Charge transfer with seven strictly correlated electrons on 8 sites of a Lieb lattice

A finite lattice model has seven electrons, at most two per site. The sites are A (1,0), B (0,1), C (1,1), D (2,1), E (1,2), F (0,3), G (1,3), H (2,3):

    A
  B C D
    E
  F G H

The Coulomb pair energy 60/r is rounded to w = 60, 42, 30, 27, 21, 20, 19 at squared distances r² = 1, 2, 4, 5, 8, 9, 10. A pair on one site has w = 180. For 0 ≤ x ≤ 1 the mean occupations are ρ = A 0.3 + x, B 0.7, C 0.6, D 0.4 + x, E 1, F 2 − x, G 1.3 − x, H 0.7. A plan is a mixture of configurations (lists of occupied sites) with these means, and V(x) is the least mean repulsion of any plan.

The pair energies are
    A   B   C   D   E   F   G   H
A 180  42  60  42  30  19  20  19
B     180  60  30  42  30  27  21
C         180  60  60  27  30  27
D             180  42  21  27  30
E                 180  42  60  42
F                     180  60  30
G                         180  60
H                             180

Lower bounds. For a potential u on the sites, let c be the least of repulsion minus summed u over the 1016 configurations. Averaging over a plan gives V(x) ≥ c + Σ u_i ρ_i(x), a line of slope u_A + u_D − u_F − u_G. Each u below is optimal at the stated x, and a configuration that attains c is in brackets.
1. At x = 0, u = (0, 43, 91, 31, 145, 220, 242, 41) has c = 886 − 901 = −15 (ABDEFFG) and Σuρ = 1025.4 − 431x, so V ≥ 1010.4 − 431x.
2. At x = 1, u = (142, 17, 104, 155, 83, 111, 49, 0) has c = 814 − 650 = 164 (AABDEFH) and Σuρ = 547.6 + 137x, so V ≥ 711.6 + 137x.
3. Lines 1 and 2 cross at x ≈ 0.53, where u = (5, 29, 95, 23, 89, 147, 79, 0) has c = 831 − 467 = 364 (ABCDEFG) and Σuρ = 573.7 − 198x, so V ≥ 937.7 − 198x.
4. Lines 1 and 3 cross at x ≈ 0.31, where u = (0, 41, 92, 34, 131, 191, 125, 41) has c = 886 − 713 = 173 (ABDEFFG) and Σuρ = 801.7 − 282x, so V ≥ 974.7 − 282x.
5. Lines 2 and 3 cross at x ≈ 0.67, where u = (5, 29, 95, 140, 89, 123, 55, 0) has c = 831 − 536 = 295 (ABCDEFG) and Σuρ = 541.3 − 33x, so V ≥ 836.3 − 33x.
6. Lines 1 and 4 cross at x ≈ 0.24, where u = (0, 43, 92, 32, 131, 191, 213, 41) has c = 886 − 801 = 85 (ABDEFFG) and Σuρ = 916.7 − 372x, so V ≥ 1001.7 − 372x.
7. Lines 3 and 4 cross at x ≈ 0.44, where u = (0, 29, 92, 20, 105, 165, 99, 15) has c = 808 − 505 = 303 (ABCEFGH) and Σuρ = 657.7 − 244x, so V ≥ 960.7 − 244x.
8. Lines 3 and 5 cross at x ≈ 0.61, where u = (5, 29, 95, 140, 89, 147, 79, 0) has c = 831 − 584 = 247 (ABCDEFG) and Σuρ = 620.5 − 81x, so V ≥ 867.5 − 81x.
9. Lines 2 and 5 cross at x ≈ 0.73, where u = (131, 23, 95, 140, 89, 117, 55, 0) has c = 867 − 686 = 181 (AABDEFG) and Σuρ = 562.9 + 99x, so V ≥ 743.9 + 99x.
10. Lines 1 and 6 cross at x ≈ 0.15, where u = (0, 43, 92, 32, 145, 219, 241, 41) has c = 886 − 899 = −13 (ABDEFFG) and Σuρ = 1023.1 − 428x, so V ≥ 1010.1 − 428x.
11. Lines 4 and 7 cross at x ≈ 0.37, where u = (0, 29, 92, 34, 119, 179, 113, 29) has c = 886 − 653 = 233 (ABDEFFG) and Σuρ = 733.3 − 258x, so V ≥ 966.3 − 258x.
12. Lines 2 and 9 cross at x = 0.85, where u = (143, 21, 105, 152, 87, 115, 53, 0) has c = 867 − 714 = 153 (AABDEFG) and Σuρ = 567.3 + 127x, so V ≥ 720.3 + 127x.
13. Lines 9 and 12 cross at x ≈ 0.84, where u = (131, 21, 93, 140, 87, 115, 53, 0) has c = 867 − 678 = 189 (AABDEFG) and Σuρ = 551.7 + 103x, so V ≥ 740.7 + 103x.
14. Lines 2 and 12 cross at x = 0.87, where u = (143, 18, 105, 155, 84, 112, 50, 0) has c = 814 − 655 = 159 (AABDEFH) and Σuρ = 553.5 + 136x, so V ≥ 712.5 + 136x.

Upper bounds. At both ends, and wherever the highest line changes, a plan attains it:
x = 0: 0.3 ACEFFGH + 0.3 BCEFFGH + 0.3 BDEFFGG + 0.1 BDEFFGH costs 0.3·944 + 0.3·987 + 0.3·1128 + 0.1·927 = 1010.4.
Lines 1 and 10, x = 0.3/3 = 0.1: 0.3 BCEFFGH + 0.2 ACEFFGH + 0.2 BDEFFGH + 0.1 ABDEFFG + 0.1 ABDEFGG + 0.1 CDEFFGG costs 0.3·987 + 0.2·944 + 0.2·927 + 0.1·886 + 0.1·908 + 0.1·1176 = 967.3.
Lines 10 and 6, x = 8.4/56 = 0.15: 0.3 ACEFFGH + 0.25 BDEFFGH + 0.15 ABDEFGG + 0.15 BCDEFFG + 0.15 BCEFFGH costs 0.3·944 + 0.25·927 + 0.15·908 + 0.15·978 + 0.15·987 = 945.9.
Lines 6 and 4, x = 27/90 = 0.3: 0.3 ABDEFGH + 0.3 ACEFFGH + 0.3 BCDEFFG + 0.1 BDEFFGH costs 0.3·736 + 0.3·944 + 0.3·978 + 0.1·927 = 890.1.
Lines 4 and 11, x = 8.4/24 = 0.35: 0.35 ABDEFGH + 0.25 ACEFFGH + 0.25 BCDEFFG + 0.05 ABDEFFG + 0.05 BCDEFFH + 0.05 CDEFFGH costs 0.35·736 + 0.25·944 + 0.25·978 + 0.05·886 + 0.05·894 + 0.05·978 = 876.
Lines 11 and 7, x = 5.6/14 = 0.4: 0.4 ABDEFGH + 0.2 ACEFFGH + 0.2 BCDEFFG + 0.1 ACDEFFG + 0.1 BCDEFFH costs 0.4·736 + 0.2·944 + 0.2·978 + 0.1·949 + 0.1·894 = 863.1.
Lines 7 and 3, x = 23/46 = 0.5: 0.4 ABDEFGH + 0.3 ACDEFFG + 0.2 BCDEFFH + 0.1 ABCEFGH costs 0.4·736 + 0.3·949 + 0.2·894 + 0.1·808 = 838.7.
Lines 3 and 8, x = 70.2/117 = 0.6: 0.4 ABDEFGH + 0.2 ABCDEFG + 0.2 ACDEFFH + 0.1 ACDEFFG + 0.1 BCDEFFH costs 0.4·736 + 0.2·831 + 0.2·870 + 0.1·949 + 0.1·894 = 818.9.
Lines 8 and 5, x = 31.2/48 = 0.65: 0.35 ABDEFGH + 0.3 ACDEFFH + 0.25 ABCDEFG + 0.05 ABDDEFG + 0.05 BCDEFFH costs 0.35·736 + 0.3·870 + 0.25·831 + 0.05·876 + 0.05·894 = 814.85.
Lines 5 and 9, x = 92.4/132 = 0.7: 0.3 ABDEFGH + 0.3 ACDEFFH + 0.2 ABCDEFG + 0.1 ABCDEFH + 0.1 ABDDEFG costs 0.3·736 + 0.3·870 + 0.2·831 + 0.1·776 + 0.1·876 = 813.2.
Lines 9 and 13, x = 3.2/4 = 0.8: 0.3 ABCDEFH + 0.2 ABDDEFG + 0.2 ACDEFFH + 0.1 AABDEFG + 0.1 ABDEFGH + 0.1 ACDEFGH costs 0.3·776 + 0.2·876 + 0.2·870 + 0.1·867 + 0.1·736 + 0.1·808 = 823.1.
Lines 13 and 12, x = 20.4/24 = 0.85: 0.3 ABCDEFH + 0.25 ABDDEFG + 0.15 ACDEFFH + 0.15 ACDEFGH + 0.1 AABDEFH + 0.05 AABDEFG costs 0.3·776 + 0.25·876 + 0.15·870 + 0.15·808 + 0.1·814 + 0.05·867 = 828.25.
Lines 12 and 14, x = 7.8/9 = 13/15: 0.3 ABCDEFH + 4/15 ABDDEFG + 2/15 AABDEFH + 2/15 ACDEFFH + 2/15 ACDEFGH + 1/30 AACDEFG costs 0.3·776 + (4/15)·876 + (2/15)·814 + (2/15)·870 + (2/15)·808 + (1/30)·951 = 24911/30.
Lines 14 and 2, x = 0.9: 0.3 ABCDEFH + 0.3 ABDDEFG + 0.1 AABDEFH + 0.1 AACDEFH + 0.1 ACDEFFH + 0.1 ACDEFGH costs 0.3·776 + 0.3·876 + 0.1·814 + 0.1·901 + 0.1·870 + 0.1·808 = 834.9.
x = 1: 0.3 AACDEFH + 0.3 ABCDEFH + 0.3 ABDDEFG + 0.1 ABDDEFH costs 0.3·901 + 0.3·776 + 0.3·876 + 0.1·827 = 848.6.
Mixing neighbouring plans attains it in between, so V is exact throughout. Its greatest sag below its end-to-end chord is 94.42, and relative to that the largest gap was 53% with 2 lines, 11% with 3 or 4, 5.8% with 5, 4.7% with 6 to 8, 0.47% with 9 or 10, 0.21% with 11, 0.18% with 12 and 0.032% with 13.

At a kink two potentials are optimal, so their difference stops a combination of counts n from fluctuating:
x | slope | in every optimal plan
0.1 | −431 → −428 | n(CD) − n(FG) = −2
0.15 | −428 → −372 | 2n(FG) + n(E) = 7
0.3 | −372 → −282 | n(D) − n(B) − 44n(G) = −44, and also n(G) = 1
0.35 | −282 → −258 | n(ACD) = 2
0.4 | −258 → −244 | n(ABC) = 2
0.5 | −244 → −198 | 2n(A) − 3n(B) − 18n(H) − 19n(E) − 21n(F) − 23n(G) = −82, and also n(BFG) = 3
0.6 | −198 → −81 | n(D) = 1
0.65 | −81 → −33 | n(FG) = 2
0.7 | −33 → 99 | 21n(A) − n(BF) = 19
0.8 | 99 → 103 | n(ADH) = 3
0.85 | 103 → 127 | n(ACD) = 3
13/15 | 127 → 136 | 2n(D) + n(ACH) = 5
0.9 | 136 → 137 | n(DH) = 2
For any bias b between −33 and 99, V(x) − bx is least at x = 0.7.